Enclosing the natural occupation numbers of triplet H₂CMg

H₂CMg is planar (yz), with C–Mg in that order along the twofold axis z. It has C–H = 1.10 Å, C–Mg = 2.09 Å and ∠HCMg = 125°. Ĥ is the Coulomb Hamiltonian of 8 electrons (12 more are frozen) in 8 orbitals: 5a₁² 2b₂² 6a₁² 7a₁¹ 2b₁¹ of Hartree–Fock (ROHF) in cc-pVDZ, and the lowest 3 of the 5 virtual combinations closest to the ANO-RCC-MB space. Its rounded integrals define a finite-basis problem, not the continuum one. Energies are in mEh, with totals counted from E(ROHF) = −238.566 Eh. The spin-averaged Fock levels are 5a₁ −825 (57% on C), 2b₂ −512 (54% on C), 6a₁ −400 (68% on C), 7a₁ −106 (95% on Mg), 2b₁ −85 (91% on C), 3b₂ 85 (99% on Mg), 3b₁ 123 (91% on Mg) and 8a₁ 273 (71% on Mg). Percentages are uncertified weights of orbitals on sets of like atoms and, below, of vectors in excitations i → a of the ROHF determinant (only the largest are listed).

ψ is the lowest of 592 ³B₁ states (in C₂v), and n₁ ≥ … ≥ n₈ are the eigenvalues of its spin-summed one-electron density matrix. Given sharp floors L under its energy and β under the next level, bound them from the energies E and occupations of trial states φ: Ritz vectors in the Hartree–Fock determinant's Krylov spaces. Bounds are rounded outwards. Widths are taken from the printed bounds; other table entries, intermediate steps and diagnostics use unrounded values.

As an exception, sums of occupations come from their rounded bounds. The margin (±) from Weyl's inequality is rounded up.

The second ³B₁ level (56% 6a₁ → 7a₁), rounded down, is β = 131. A verified Cholesky factorization of Ĥ − β plus a rank-one term proves that only ψ lies below it (this step needs the whole matrix, and is not timed below). A converged Temple bound gives L ≈ −16.60341. By Eckart, the angle between φ and ψ has sin²θ ≤ (E − L)/(β − L). Half of any orbital's occupation is a probability, sin²α, and no measurement separates two states by more than their angle, so α moves by at most θ. By min–max this holds for each n_k.

Krylov 4 lies 1.1810 above L, so θ ≤ arcsin √(1.1810/147.603) ≈ 0.08957. Its n₆ = 0.0223 has α = 0.1058, so ψ's lies between 2 sin²(0.1058 − θ) and 2 sin²(0.1058 + θ), in [0.0005, 0.0754]. Its n₃ = 1.9713 has α = 1.4508, so ψ's lies between 2 sin²(1.4508 − θ) and 2 sin²(1.4508 + θ), in [1.913, 1.999]. Weyl's inequality with the trace distance gives only n₆ = 0.0223 ± 0.179, which does not even prove it positive. The last column divides by the uncertified true n₆ = 0.0227.
φ | dimension | ms to find φ | E − L | θ ≤ | true θ (uncertified) | n₃ of φ | of ψ | n₆ of φ | of ψ | width/n₆
ROHF | 1 | <0.1 | 16.6 | 0.343 | 0.19 | 2 | [1.775, 2] | 0 | [0, 0.225] | 9.9
Krylov 2 | 2 | 1 | 4.51 | 0.176 | 0.13 | 1.9837 | [1.861, 2] | 0.0146 | [0, 0.134] | 5.9
Krylov 4 | 4 | 3 | 1.18 | 0.0896 | 0.074 | 1.9713 | [1.913, 1.999] | 0.0223 | [0.0005, 0.0754] | 3.3
Krylov 6 | 6 | 4 | 0.410 | 0.0528 | 0.041 | 1.9678 | [1.935, 1.989] | 0.0228 | [0.005, 0.051] | 2.0
Krylov 8 | 8 | 5 | 0.128 | 0.0295 | 0.021 | 1.9665 | [1.949, 1.980] | 0.0225 | [0.011, 0.037] | 1.1
Krylov 12 | 12 | 6 | 0.00783 | 0.00729 | 0.0052 | 1.9661 | [1.9622, 1.9698] | 0.0225 | [0.0195, 0.0257] | 0.27
Krylov 16 | 16 | 8 | 0.000871 | 0.00243 | 0.0019 | 1.9661 | [1.9648, 1.9674] | 0.0227 | [0.0216, 0.0238] | 0.097

With Krylov 16's θ ≤ 0.00243:
occupation | φ's natural orbital | in φ | α | in ψ
n₁ | 100% 2b₂ | 1.9989 | 1.5479 | [1.99871, 1.99916]
n₂ | 90% 5a₁ | 1.9984 | 1.5424 | [1.99810, 1.99866]
n₃ | 89% 6a₁ | 1.9661 | 1.4402 | [1.9648, 1.9674]
n₄ | 99% 7a₁ | 0.9949 | 0.7828 | [0.9900, 0.9998]
n₅ | 100% 2b₁ | 0.9947 | 0.7828 | [0.9898, 0.9996]
n₆ | 100% 8a₁ | 0.0227 | 0.1066 | [0.0216, 0.0238]
n₇ | 100% 3b₁ | 0.0159 | 0.0894 | [0.0150, 0.0169]
n₈ | 100% 3b₂ | 0.0084 | 0.0647 | [0.0077, 0.0091]

The weak occupations, from n₆ on, add up to [0.0443, 0.0498], while 8 less the others gives [0.035, 0.059]. Between 0.02 and 1.98, a common rule for choosing active orbitals, lie n₃ to n₆, and provably no others. Lowering L by 0.1 would widen n₆ to [0.012, 0.036], by 1 to [0.001, 0.071] and by 10 to [0, 0.250].

Varying C–Mg, with new orbitals, Krylov 16 gives:
C–Mg | E − L | β − L | θ ≤ | n₃ of φ | of ψ | n₆ of φ | of ψ
1.80 Å | 0.000290 | 178 | 0.00128 | 1.9782 (6a₁) | [1.9777, 1.9788] | 0.0137 (8a₁) | [0.01329, 0.01415]
2.09 Å | 0.000871 | 148 | 0.00243 | 1.9661 (6a₁) | [1.9648, 1.9674] | 0.0227 (8a₁) | [0.0216, 0.0238]
2.40 Å | 0.00500 | 112 | 0.00669 | 1.9406 (6a₁) | [1.9359, 1.9451] | 0.0404 (8a₁) | [0.0367, 0.0443]
2.80 Å | 0.0331 | 76 | 0.0209 | 1.8870 (6a₁) | [1.866, 1.906] | 0.0711 (8a₁) | [0.056, 0.088]

So n₆ rises at each step from 1.80 Å to 2.80 Å.